A relativistic kinetic energy with a linear-plus-quadratic potential in two dimensions

(a) A particle in two dimensions has H = √(p² + M²) + V with M = 2 and V = r² + r (ħ = c = 1). Enclose its lowest energy E₀.
(b) Enclose its lowest energy E₀ with angular momentum ℓ = 2. The rest is as in (a).
(c) Enclose its lowest energy E₀ with angular momentum ℓ = 3. The rest is as in (a).

Bounds are rounded outwards (lower ones down, upper ones up). Gaps and percentages come from the rounded numbers as printed.

(a) As e^(−t|p|) preserves positivity, Barta's |p| ≥ (|p|φ)/φ holds for φ > 0. On the Poisson kernel b(b² + r²)^(−3/2), and on its integral over b, |p| acts as −∂/∂b. By Cauchy–Schwarz, √(p² + M²) ≥ k|p| + M√(1 − k²) for 0 ≤ k ≤ 1.

φ = (1/9 + r²)^(−1/2) gives |p| ≥ (1/3)/(1/9 + r²). With k = 3/5 and U = V + (3/5)((1/3)/(1/9 + r²)),
  (9r² + 1)(U − 5/4) = 9r⁴ + 9r³ − 41r²/4 + r + 11/20 = r(r − 5/12)²(9r + 33/2) + (31/16)(r − 1/2)² + 7r/96 + 21/320 ≥ 0
so E₀ ≥ 5/4 + 8/5 = 57/20 = 2.85.

φ = (9/16 + r²)^(−3/2) gives |p| ≥ (3/2 − 4r²/3)/(9/16 + r²). With k = 3/5 and U = V + (3/5)((3/2 − 4r²/3)/(9/16 + r²)),
  (16r² + 9)(U − 8/5) = 16r⁴ + 16r³ − 147r²/5 + 9r = 16r²(r − 1/2)² + 32r(r − 167/320)² + 911r/3200 ≥ 0
so E₀ ≥ 8/5 + 8/5 = 16/5 = 3.2.

Upper bound. The state ψ = e^(−a²r²/2) has ⟨H⟩ ≤ √(a² + 4) + 1/a² + √π/(2a), by concavity of the root. That is least near a = 1.75, and a = 5/3 gives E₀ ≤ √61/3 + 9/25 + 3√π/10 < 3.496.

So 3.200 ≤ E₀ ≤ 3.496, a gap of 21% of the height above M + min V (1.43). Numerically (uncertified) E₀ ≈ 3.4319. On the same scale the lower bounds 2.850 and 3.200 miss it by 41% and 16%, and the upper by 4.5%.

(b) Writing ψ = r²e^(2iθ)f(r) makes f a radial function in 6 dimensions, on which |p| acts as it does there. On the Poisson kernel b(b² + r²)^(−7/2), and on its integral over b, |p| acts as −∂/∂b.

φ = (16/25 + r²)^(−5/2) gives |p| ≥ 4/(16/25 + r²). With k = 4/5 and U = V + (4/5)(4/(16/25 + r²)),
  (25r² + 16)(U − 391/100) = 25r⁴ + 25r³ − 327r²/4 + 16r + 436/25 = (r − 9/10)²(25r² + 70r + 71/4) + (25/4)(r − 7/10)² ≥ 0
so E₀ ≥ 391/100 + 6/5 = 511/100 = 5.11.

φ = (49/36 + r²)^(−7/2) gives |p| ≥ (7 − 6r²/7)/(49/36 + r²). With k = 4/5 and U = V + (4/5)((7 − 6r²/7)/(49/36 + r²)),
  (36r² + 49)(U − 4) = 36r⁴ + 36r³ − 4189r²/35 + 49r + 28/5 = (r − 4/5)²(36r² + 468r/5 + 1231/175) + 307r/875 + 4804/4375 ≥ 0
so E₀ ≥ 4 + 6/5 = 26/5 = 5.2.

Upper bound. The state f = e^(−a²r²/2) has ⟨H⟩ ≤ √(3a² + 4) + 3/a² + 15√π/(16a), by concavity of the root. That is least near a = 1.83, and a = 2 gives E₀ ≤ 4 + 3/4 + 15√π/32 = 19/4 + 15√π/32 < 5.59.

So 5.20 ≤ E₀ ≤ 5.59, a gap of 11% of the height above M + min V (3.47). Numerically (uncertified) E₀ ≈ 5.469. On the same scale the lower bounds 5.11 and 5.20 miss it by 10% and 7.8%, and the upper by 3.5%.

(c) Writing ψ = r³e^(3iθ)f(r) makes f a radial function in 8 dimensions, on which |p| acts as it does there. On the Poisson kernel b(b² + r²)^(−9/2), and on its integral over b, |p| acts as −∂/∂b.

φ = (1 + r²)^(−7/2) gives |p| ≥ 7/(1 + r²). With k = 4/5 and U = V + (4/5)(7/(1 + r²)),
  (r² + 1)(U − 191/40) = r⁴ + r³ − 151r²/40 + r + 33/40 = (r − 1)²(r² + 3r + 17/80) + (81/80)(r − 7/9)² ≥ 0
so E₀ ≥ 191/40 + 6/5 = 239/40 > 5.97.

φ = (25/16 + r²)^(−9/2) gives |p| ≥ (10 − 4r²/5)/(25/16 + r²). With k = 12/13 and U = V + (12/13)((10 − 4r²/5)/(25/16 + r²)),
  (16r² + 25)(U − 53/10) = 16r⁴ + 16r³ − 931r²/13 + 25r + 395/26 = r(r − 21/20)²(16r + 248/5) + (4844/325)(r − 1)² + 407r/3250 + 187/650 ≥ 0
so E₀ ≥ 53/10 + 10/13 = 789/130 > 6.06.

Upper bound. The state f = e^(−a²r²/2) has ⟨H⟩ ≤ √(4a² + 4) + 4/a² + 35√π/(32a), by concavity of the root. That is least near a = 1.88, and a = 2 gives E₀ ≤ 2√5 + 1 + 35√π/64 < 6.45.

So 6.06 ≤ E₀ ≤ 6.45, a gap of 9.0% of the height above M + min V (4.34). Numerically (uncertified) E₀ ≈ 6.337. On the same scale the lower bounds 5.97 and 6.06 miss it by 8.5% and 6.4%, and the upper by 2.6%.